Lower bounds from spin-reflection positivity for a complete bipartite graph of 3 and 6 sites in the Hubbard model

The nine sites have one orbital each, and the 18 bonds are 3–4, 1–4, 1–5, 1–6, 1–7, 1–8, 1–9, 2–4, 2–5, 2–6, 2–7, 2–8, 2–9, 3–5, 3–6, 3–7, 3–8 and 3–9. The Hamiltonian is H = −t Σ hᵢⱼ + U Σ nᵢ↑nᵢ↓, where hᵢⱼ = Σσ (c†ᵢσ cⱼσ + h.c.) hops along a bond. Here t = 1 and U = 4, so energies are in units of t.

E(M) is the lowest energy of this finite lattice model with nine electrons and Sᶻ = M, that is, with total spin at least M. We certify these energies and the spin gap.

Bounds are rounded outwards (lower ones down, upper ones up), unless marked ≈. Differences and percentages come from the printed numbers.

Sites 4, 5, 6, 7, 8 and 9 form one sublattice, against three in the other, and we start from half the difference, M = 3/2. Exchange particles and holes for the down spins, with a sign on one sublattice. A state becomes an 84×84 matrix W, indexed by the occupations a of six up electrons and b of six down holes. H acts as L(W) = TW + WT + D∘W, where T is the spinless hopping, ∘ multiplies entries, and D(a, b) = 24 − 4a·b. The cross term is minus a Gram matrix.

Replacing a Hermitian W by |W| can't raise that term and changes no other, so some lowest state has W₀ ⪰ 0 (Lieb). If W ≻ 0 and L(W) ⪰ eW, then E(3/2) tr(W₀W) = tr(W₀L(W)) ≥ e tr(W₀W). This matrix form of Barta's bound needs only 84×84 factorizations for 7,056 amplitudes. The one-electron levels are ±4.243 and 0 (seven times). W = 1 has L(W) = 2T, so the lowest six give e ≈ 2×(−4.243) = −8.486. The best determinant found gives −5.56155 and a converged Lanczos vector −5.71564. Errors below are measured from the latter, as shares of the correlation energy between the two, 0.15409.

The matrix exp(−βT) is a projected spin-density-wave state, and multiplying its entries by exp(−gD), a Gutzwiller factor, keeps it positive. With tr W² = 1 and δ = 10⁻⁷ added to the diagonal, the largest e and the Rayleigh quotient bracket E(3/2) (a dash is below −100):

β | g = 0 | g = 0.05 | g = 0.1 | g = 0.2 | g = 0.3
0.3 | [−8.3, −5.44] | [−6.35, −5.16] | [−6.61, −4.73] | [−7.3, −3.6] | [−7.7, −2.6]
0.5 | [−50, −5.48] | [−8.2, −5.60] | [−6.25, −5.46] | [−7.2, −4.6] | [−7.8, −3.5]
0.7 | [–, −5.25] | [−12.3, −5.57] | [−6.10, −5.60] | [−7.3, −4.98] | [−7.9, −3.9]
1.5 | [–, −4.99] | [−18, −5.44] | [−8.0, −5.61] | [−7.4, −5.19] | [−8.1, −4.1]
3 | [–, −4.98] | [−19, −5.44] | [−8.2, −5.61] | [−7.4, −5.20] | [−8.1, −4.1]
10 | [–, −4.98] | [−19, −5.44] | [−8.2, −5.61] | [−7.4, −5.20] | [−8.1, −4.1]

The best lower bound here, at β = 0.7 and g = 0.1, errs by 249%, and the best upper bound, at β = 1.5 and g = 0.1, by 69%. Lanczos vectors grown from W = 1 needn't be positive, so δ is tuned for their lower bounds.

steps | least eigenvalue of W | δ | E(3/2) ≥ | error | E(3/2) ≤ | error
4 | 0.01 | 0.01 | −6.07 | 230% | −5.625 | 59%
8 | 0.005 | 0.003 | −6.06 | 223% | −5.7067 | 5.8%

After 12 Lanczos steps, W's eigenvalues begin 0.807, 0.158, 0.158, 0.158 and 0.158. With δ = 10⁻⁷ it proves −5.71565 ≤ E(3/2) ≤ −5.71564, in 0.01 s. Other sectors go the same way.

M | size of W | free electrons | E(M) ≥ | E(M) ≤ | E(M) − E(M − 1)
1/2 | 126 | −8.486 | −5.7157 | −5.7156 | –
3/2 | 84 | −8.486 | −5.7157 | −5.7156 | [−0.0001, 0.0001]
5/2 | 36 | −8.486 | −5.5382 | −5.5381 | [0.1774, 0.1776]
7/2 | 9 | −8.486 | −5.2572 | −5.2571 | [0.2809, 0.2811]
9/2 | 1 | 0.000 | 0.0000 | 0.0000 | [5.2571, 5.2572]

So E(3/2) belongs to a quartet, no state lies more than 0.0001 below it, and the lowest state of higher spin is 0.1774 to 0.1776 above it, against 0.000 for free electrons.